A four-state model of the kinetic energy of HBPH, bounded by hand

HBPH is linear, in the order H–B–P–H′ along z. It has B–H = 1.18 Å, B–P = 1.64 Å and P–H′ = 1.39 Å. Take the Coulomb Hamiltonian Ĥ of 8 electrons (14 more are frozen) in 8 orbitals: 6σ² 7σ² 2π⁴ of Hartree–Fock (RHF) in cc-pVDZ, and the lowest 4 of the 5 virtual combinations closest to the STO-3G space. A is the kinetic energy, ½Σp² over the 8 active electrons (in Eh).

Keep only the RHF determinant Φ and the normalized parts 2π² → 3π² of ĤΦ, 2π → 3π of AΦ and 7σ 2π → 8σ 3π of ĤΦ. In that order, rounding defines a finite model. With rows separated by semicolons, the energy above Φ's, in 0.01 Eh, is
H = [0, 18, 0, 8; 18, 95, −17, 8; 0, −17, 51, −4; 8, 8, −4, 101],
and A = 8.536 + 0.1B, with
B = [0, 0, 9, 0; 0, 13, 11, 0; 9, 11, 6, 0; 0, 0, 0, 17].
Enclose ⟨B⟩ in the lowest eigenvector ψ of H, whose eigenvalue is E₀. Bounds are rounded outwards.

The bounds on s² and 2sΔ, and the second proof's energy U, are rounded up before they are used. Widths and the percentage come from the printed numbers.

Without its first row and column, H has Gershgorin discs that start at 95 − 17 − 8 = 70, 51 − 17 − 4 = 30 and 101 − 8 − 4 = 89. By interlacing, its second eigenvalue is at least β = 30. The discs of B give −14 ≤ B ≤ 26. A trial vector with mean energy U and variance σ² is within an angle of ψ whose sine s obeys s² ≤ σ²/(σ² + (β − U)²). If B has mean b and variance Δ² in it, splitting ψ along and across it gives b − 2sΔ − s²(b + 14) ≤ ⟨B⟩ ≤ b + 2sΔ + s²(26 − b).

Φ itself has U = b = 0, σ² = 18² + 8² = 388 and Δ² = 9² = 81. So s² ≤ 388/(388 + 30²) ≈ 0.302, 2sΔ ≤ 9.90, and ⟨B⟩ lies in [−15, 18].

First-order perturbation theory gives (1, −18/95, 0/51, −8/101), and 20 times that rounds to v = (20, −4, 0, −2). Then v·v = 420, Hv = (−88, −36, 76, −74) and Bv = (0, −52, 136, −34), so U = −1468/420 ≈ −3.4952, σ² = 20292/420 − U² ≈ 36.098, b = 276/420 ≈ 0.657 and Δ² = 22356/420 − b² ≈ 52.80. So s² ≤ 36.098/(36.098 + 33.495²) ≈ 0.0312, 2sΔ ≤ 2.57, and ⟨B⟩ lies in [−2.4, 4.1].

Correcting each entry but the first by its residual over H_ii − U gives (20, −4 + 50/98.5, −76/54.5, −2 + 81/104.5), and 5 times that rounds to v = (100, −17, −7, −6). Then v·v = 10374, Hv = (−354, 256, −44, 86) and Bv = (−63, −298, 671, −102), so U = −39960/10374 ≈ −3.85194, σ² = 200184/10374 − U² ≈ 4.4593, b = −5319/10374 ≈ −0.513 and Δ² = 553418/10374 − b² ≈ 53.08. So s² ≤ 4.4593/(4.4593 + 33.852²) ≈ 0.00388, 2sΔ ≤ 0.908, and ⟨B⟩ lies in [−1.5, 0.5].

A second proof needs no gap. If H + λB − L is positive, its mean in ψ gives λ⟨B⟩ ≥ L − E₀ ≥ L − U, with U = −3.851 from the last v. Each L is just under the lowest eigenvalue of H + λB, found numerically, at the best of 12 round λ of each sign. For λ = 0.2 and L = −3.984 that matrix is [3.984, 18, 1.8, 8; 18, 101.584, −14.8, 8; 1.8, −14.8, 56.184, −4; 8, 8, −4, 108.384]. Eliminating from the last row up, exactly but shown rounded, leaves [3.3935, 17.4095, 2.0952; 17.4095, 100.9935, −14.5048; 2.0952, −14.5048, 56.0364], then [3.3152, 17.9519; 17.9519, 97.239], and finally 3.3152 − 17.9519²/97.239 ≈ 0.001. All pivots are positive, so ⟨B⟩ ≥ (−3.984 + 3.851)/0.2 = −0.665.

For λ = −0.2 and L = −3.862 that matrix is [3.862, 18, −1.8, 8; 18, 96.262, −19.2, 8; −1.8, −19.2, 53.662, −4; 8, 8, −4, 101.462]. Eliminating from the last row up, exactly but shown rounded, leaves [3.2312, 17.3692, −1.4846; 17.3692, 95.6312, −18.8846; −1.4846, −18.8846, 53.5043], then [3.19, 16.8452; 16.8452, 88.9658], and finally 3.19 − 16.8452²/88.9658 ≈ 0.0005. All pivots are positive, so ⟨B⟩ ≤ (−3.862 + 3.851)/(−0.2) = 0.055.

The second proof's interval is 2.8 times narrower than the first proof's best. Together they put ⟨B⟩ in [−0.665, 0.055], and this model's ⟨A⟩ in [8.4695, 8.5415] Eh. Diagonalization (uncertified) gives E₀ = −3.892, a second eigenvalue of 45.9 against β = 30, and ⟨B⟩ = −0.306, of whose size the width is 235%. With all ¹A₁ states of these orbitals, ⟨A⟩ would be 8.57; the bounds cover neither the truncation nor the rounding.